Two qubits with YY coupling, and one mode with transverse coupling

With Pauli matrices X, Y, Z and an untruncated oscillator a, in units of a's quantum,
H = 0.25(Z₁ + Z₂) − 0.25Y₁Y₂ + a†a + 0.8(X₁ − X₂)(a + a†).
Bound the ground energy E from below, by sums of squares and by constraints on the ground state's moments.

Bounds are rounded outwards (lower ones down, upper ones up). Gaps and percentages come from the printed numbers, unless stated otherwise.

H is real and commutes with Z₁Z₂(−1)^(a†a) and the relabelling (2 → 1, 1 → 2, a → −a). A Ritz state with up to 20 quanta gives E ≤ −2.596230, which is S ≈ 2.04 below the uncoupled level at −0.559. Dropping the square A†A with A = 0.8(X₁ − X₂) + a leaves −1.28 + 0.25(Z₁ + Z₂) + 1.28X₁X₂ − 0.25Y₁Y₂, so E ≥ −2.8897, a gap of 0.14 S.

Any other squares A†A may be dropped too, if what remains acts on the qubits alone. Letting A combine a, a† and qubit operators of the same symmetry gives −2.6737, closing 74% of that gap. Further terms in A, the best pair first, with the runners-up in brackets:
Z₁Z₂a and Z₁Z₂a†: −2.6248, 90% closed (in their place, the pair with Y₁Y₂a would reach about −2.6253 and that with X₁X₂a −2.6616).
X₁X₂a and X₁X₂a†: −2.6194, 92% closed (in their place, the pair with Y₁Y₂a would reach about −2.6194 and that with (Z₁a + Z₂a) −2.6212).

Pruned and rounded, such a certificate is H = R + Σ Qᵢⱼvᵢ†vⱼ, with Q positive semidefinite and given by its lower triangle:
v = (X₁ − X₂, X₁Z₂ − Z₁X₂, i(Y₁Z₂ − Z₁Y₂), a, a†, X₁X₂a, X₁X₂a†, Z₁Z₂a, Z₁Z₂a†),
Q = [0.615; 0.078, 0.012; 0.032, 0, 0.033; 0.38, 0.051, 0, 0.249; −0.38, −0.051, 0, −0.249, 0.249; −0.383, −0.049, −0.017, −0.239, 0.239, 0.24; −0.383, −0.049, −0.017, −0.239, 0.239, 0.239, 0.24; 0.002, −0.002, 0.017, −0.01, 0.01, 0, 0, 0.011; 0.002, −0.002, 0.017, −0.01, 0.01, 0, 0, 0.01, 0.011].
Expanding reproduces H's terms with oscillators, here up to adjoints and relabelling:
X₁a: 0.38 − 0.38 + 0.383 + 0.383 + 0.017 + 0.017 = 0.8
a†a: 0.249 + 0.249 + 0.24 + 0.24 + 0.011 + 0.011 = 1
iY₁a: 0.049 − 0.049 + 0.002 − 0.002 = 0
X₁Z₂a: 0.051 − 0.051 = 0
iY₁Z₂a: −0.002 + 0.002 − 0.017 + 0.017 = 0
a²: −0.249 + 0.239 + 0.01 = 0
X₁X₂a²: −0.239 + 0.239 = 0
X₁X₂a†a: −2·0.239 + 2·0.239 = 0
Z₁Z₂a²: −0.01 + 0.01 = 0
Z₁Z₂a†a: −2·0.01 + 2·0.01 = 0
What remains is R = −1.82 + 0.094(Z₁ + Z₂) + 0.818X₁X₂ − 0.098Y₁Y₂ + 0.108Z₁Z₂, whose lowest eigenvalue gives E ≥ −2.648. This short version closes 82% of the first gap.

Allowing every A that is linear in the oscillator is the same as minimizing ⟨H⟩ over moments of degree 2 with all ⟨A†A⟩ ≥ 0, and gives −2.6194. An eigenstate also has ⟨[H, O]⟩ = 0, which that optimum violates. Of the most violated cases, these four gain most, with shares from unrounded bounds:
[H, X₁Z₂a] = −0.8Z₂ + 0.8iX₁Y₂ − X₁Z₂a + 0.5iY₁Z₂a + 1.6i(X₁Y₂a² + X₁Y₂a†a) has the mean −0.14. Imposed alone, it closes 38% of what is left.
[H, X₁a] = −0.8 + 0.8X₁X₂ − X₁a + 0.5iY₁a + 0.5iZ₁Y₂a has the mean 0.055. Imposed alone, it closes 14% of what is left.
[H, iY₁a] = −0.8Z₁ + 0.8iY₁X₂ + 0.5X₁a − iY₁a − 1.6(Z₁a² + Z₁a†a) has the mean 0.14. Imposed alone, it closes 3.0% of what is left.
[H, X₁X₂a²] = 1.6(X₁a − X₂a) − 2X₁X₂a² + 0.5i(X₁Y₂a² + Y₁X₂a²) has the mean −0.059. Imposed alone, it closes 1.1% of what is left.
A ground state has ⟨O†[H, O]⟩ ≥ 0 as well, since O cannot lower its energy. One case limits the fourth moment:
O = a²: ⟨1.6(X₁a†²a − X₂a†²a) + 2a†²a²⟩ ≤ 0.

In the table O runs over the products whose commutator fits the degree, and ⟨Oᵢ†[H, Oⱼ]⟩ is a positive matrix.
constraints | moments | lower bound | gap/S | time
degree 2: squares | 19 | −2.6194 | 0.011 | 10 ms
and [H, O] | 19 | −2.6030 | 0.0033 | 10 ms
and O†[H, O] | 19 | −2.5973 | 5.2e-4 | 40 ms
degree 4: squares alone | 44 | −2.6194 | 0.011 | 30 ms
and O†[H, O] for O = a² | 44 | −2.6013 | 0.0025 | 20 ms
and [H, O] | 44 | −2.5982 | 9.7e-4 | 20 ms
and O†[H, O] | 44 | −2.596299* | 3.4e-5 | 70 ms
*Proved, but the solver was too inaccurate to tell whether these constraints give more.
Squares of degree 4 alone gain nothing, as their quartic terms cannot cancel. The solver's residuals are bounded with the ground state's ‖aᵏψ‖ ≤ 1.6ᵏ, which follows from taking those powers for O. Maximizing ⟨H⟩ under the last row's constraints gives E ≤ −2.5937 with no trial state.

With ⟨H⟩ held below the Ritz bound, the sixth row encloses these moments of the equal mixture of ground states:
moment | first row's optimum (uncertified) | proved
⟨Z₁⟩ | −0.116 | [−0.119, −0.111]
⟨Y₁Y₂⟩ | 0.144 | [0.06, 0.08]
⟨X₁a⟩ | −1.560 | [−1.57, −1.55]
⟨a²⟩ | 2.497 | [2.48, 2.52]
⟨a†a⟩ | 2.468 | [2.44, 2.50]